The 3pσ level of CH⁶⁺ at R = 5 bohr

An electron in ℝ³ has H = −½Δ − 6/r_A − 1/r_B in atomic units, with A and B fixed 5 apart. In ξ = (r_A+r_B)/5 and η = (r_B−r_A)/5, 3pσ has axial angular momentum m = 0, one node in ξ and one node in η. We enclose the 3pσ eigenvalue E.

Bounds are rounded outwards (lower ones down, upper ones up). Gaps and percentages come from the printed numbers, unless stated otherwise.

At R = 0 the level is the 3p state of charge 7, at −49/18. 2sσ and 3pσ never cross, so at large R they end at −9/2 (n = 2 on A) and −2 (n = 3 on A), 3pσ with parabolic numbers n₁ = 1, n₂ = 1. The multipole series −2 − 1/R + 1/R³ estimates −2.1920, without proof.

With E = −(2/25)p², 2r_Ar_B(H−E) splits into
X = −∂(ξ²−1)∂ + p²(ξ²−1) − 35ξ on ξ > 1 and Y = −∂(1−η²)∂ + p²(1−η²) − 25η on |η| < 1.
Let α be X's second eigenvalue, and β Y's second. Both grow with p, and they cancel at the p of 3pσ. So any p and λ with α ≥ λ ≥ −β prove E ≥ −(2/25)p², and the reverse inequalities prove the reverse.

For a lower bound take p = 5.25 and λ = −8.55, and put ν = 35/2p = 10/3 and x = 10.5(ξ−1). Expand in Laguerre functions, f = e^(−x/2) Σ cₖLₖ(x). X is the diagonal 21(k+1/2) − ν(ν−1) − 35, plus D†D with D = x d/dx + x/2 − 7/3. D†D is a sum of squares that link neighbouring k. Dropping the squares that reach k ≥ 3 can only lower X + 8.55. It leaves a diagonal tail ≥ 39.2 and this form, exact in the proof and rounded here:
−23.73c₀² − 2.728c₁² + 18.27c₂² + (2.333c₀ + c₁)² + (1.333c₁ + 2c₂)².
Gaussian elimination, here and below on the exact form, gives the pivots −18.3 (c₀), 0.348 (c₁), 1.83 (c₂). Each negative one counts an eigenvalue under λ, and with one negative pivot, α ≥ −8.55.

On series Σ (2l+1)uₗPₗ(η) of Legendre polynomials, Y − 8.55 has the form Σ [(2l+1)(l²+l−33.55)uₗ² + 25(l+1)(uₗ−uₗ₊₁)² + 27.5625(l+1)(l+2)(uₗ−uₗ₊₂)²/(2l+3)]. Dropping the squares that reach l ≥ 9 leaves a tail ≥ 56.45 and this symmetric 9×9 band matrix:
l | diagonal | to l+1 | to l+2 | pivot
0 | 9.825 | −25 | −18.38 | 9.83
1 | 13.43 | −50 | −33.08 | −50.2
2 | 52.88 | −75 | −47.25 | 205
3 | 118.5 | −100 | −61.25 | 140
4 | 225.5 | −125 | −75.17 | 139
5 | 386.2 | −150 | −89.05 | 152
6 | 612.9 | −175 | −102.9 | 187
7 | 800.8 | −200 | – | 213
8 | 956.6 | – | – | 242
With one negative pivot, β ≥ 8.55 and E ≥ −(2/25)(5.25)² ≥ −2.205.

For an upper bound keep every square, but set the coefficients with k ≥ 3 or l ≥ 9 to zero, which can only raise α and β. At p = 5.22, λ = −8.7 and ν = 875/261, X + 8.7 gives
−23.75c₀² − 2.867c₁² + 18.01c₂² + (2.352c₀ + c₁)² + (1.352c₁ + 2c₂)² + (0.3525c₂)²,
with pivots −18.2 (c₀), 0.266 (c₁), −5.33 (c₂), so α < −8.7. Y − 8.7 gives Σ [(2l+1)(l²+l−33.7)uₗ² + 25(l+1)(uₗ−uₗ₊₁)² + 27.2484(l+1)(l+2)(uₗ−uₗ₊₂)²/(2l+3)]:
l | diagonal | to l+1 | to l+2 | pivot
0 | 9.466 | −25 | −18.17 | 9.47
1 | 12.60 | −50 | −32.70 | −53.4
2 | 51.38 | −75 | −46.71 | 196
3 | 116.4 | −100 | −60.55 | 135
4 | 222.7 | −125 | −74.31 | 132
5 | 382.9 | −150 | −88.03 | 134
6 | 608.9 | −175 | −101.7 | 113
7 | 912.9 | −200 | – | −149
8 | 1307 | – | – | 2914
With 2 negative pivots, β < 8.7 and E < −2.179.

Keeping N Laguerre and L Legendre terms, and tuning p, gives these bounds on E. The spreads are the distances between the two bounds on α, and on β, at the true p.
N | L | α spread | β spread | lower | upper | gap/(−E) | time
0 | 0 | – | – | −7.84 | none | – | 6 ms
3 | 3 | 0.002 | 40 | −5.42 | −1.37 | 185% | 9 ms
3 | 5 | 0.002 | 9 | −2.60 | −1.93 | 31% | 9 ms
3 | 7 | 0.002 | 3 | −2.35 | −2.16 | 8.7% | 6 ms
3 | 9 | 0.002 | 0.1 | −2.1999 | −2.1924 | 0.34% | 7 ms
3 | 11 | 0.002 | 0.001 | −2.19353 | −2.19332 | 0.0096% | 7 ms
4 | 13 | 3×10⁻⁶ | 8×10⁻⁶ | −2.19335363 | −2.19335291 | 3.3×10⁻⁵% | 8 ms
5 | 15 | 2×10⁻⁸ | 2×10⁻⁸ | −2.1933529889 | −2.1933529861 | 1.3×10⁻⁷% | 9 ms
The first row, with no squares, solves 6p + 17.5/p − 306.25/p² = 58. With long cuts but one whole group of squares omitted, the bound is −4.92 without 25(1−η) (124% too low), −4.06 without p²(1−η²) (85% too low) and −2.37 without D†D (8.1% too low). The estimate −2.1920 was 0.062% too high.

Uncertified, the eigenfunctions of X and Y for 3pσ have ⟨ξ⟩ = 1.307, ⟨ξ²⟩ = 1.768, ⟨η⟩ = 0.719 and ⟨η²⟩ = 0.556. So ⟨1/r_A⟩ = (2/5)(1.307 + 0.719)/(1.768 − 0.556) = 0.669, ⟨1/r_B⟩ = (2/5)(1.307 − 0.719)/(1.768 − 0.556) = 0.194. Their unrounded values give ⟨−½Δ⟩ = 2.01 and, by the virial theorem, dE/dR = 0.036.

Stretching CH⁶⁺ in 3pσ, cuts that reach a gap of 0.01% before rounding give:
R | p | N | L | E
2.5 | 2.7 | 4 | 9 | [−2.3582, −2.3581]
5 | 5.2 | 3 | 11 | [−2.1936, −2.1933]
8 | 8.2 | 3 | 14 | [−2.1234, −2.1232]
12 | 12 | 3 | 16 | [−2.0829, −2.0827]
20 | 20 | 3 | 20 | [−2.0500, −2.0498]
40 | 40 | 3 | 28 | [−2.0251, −2.0249]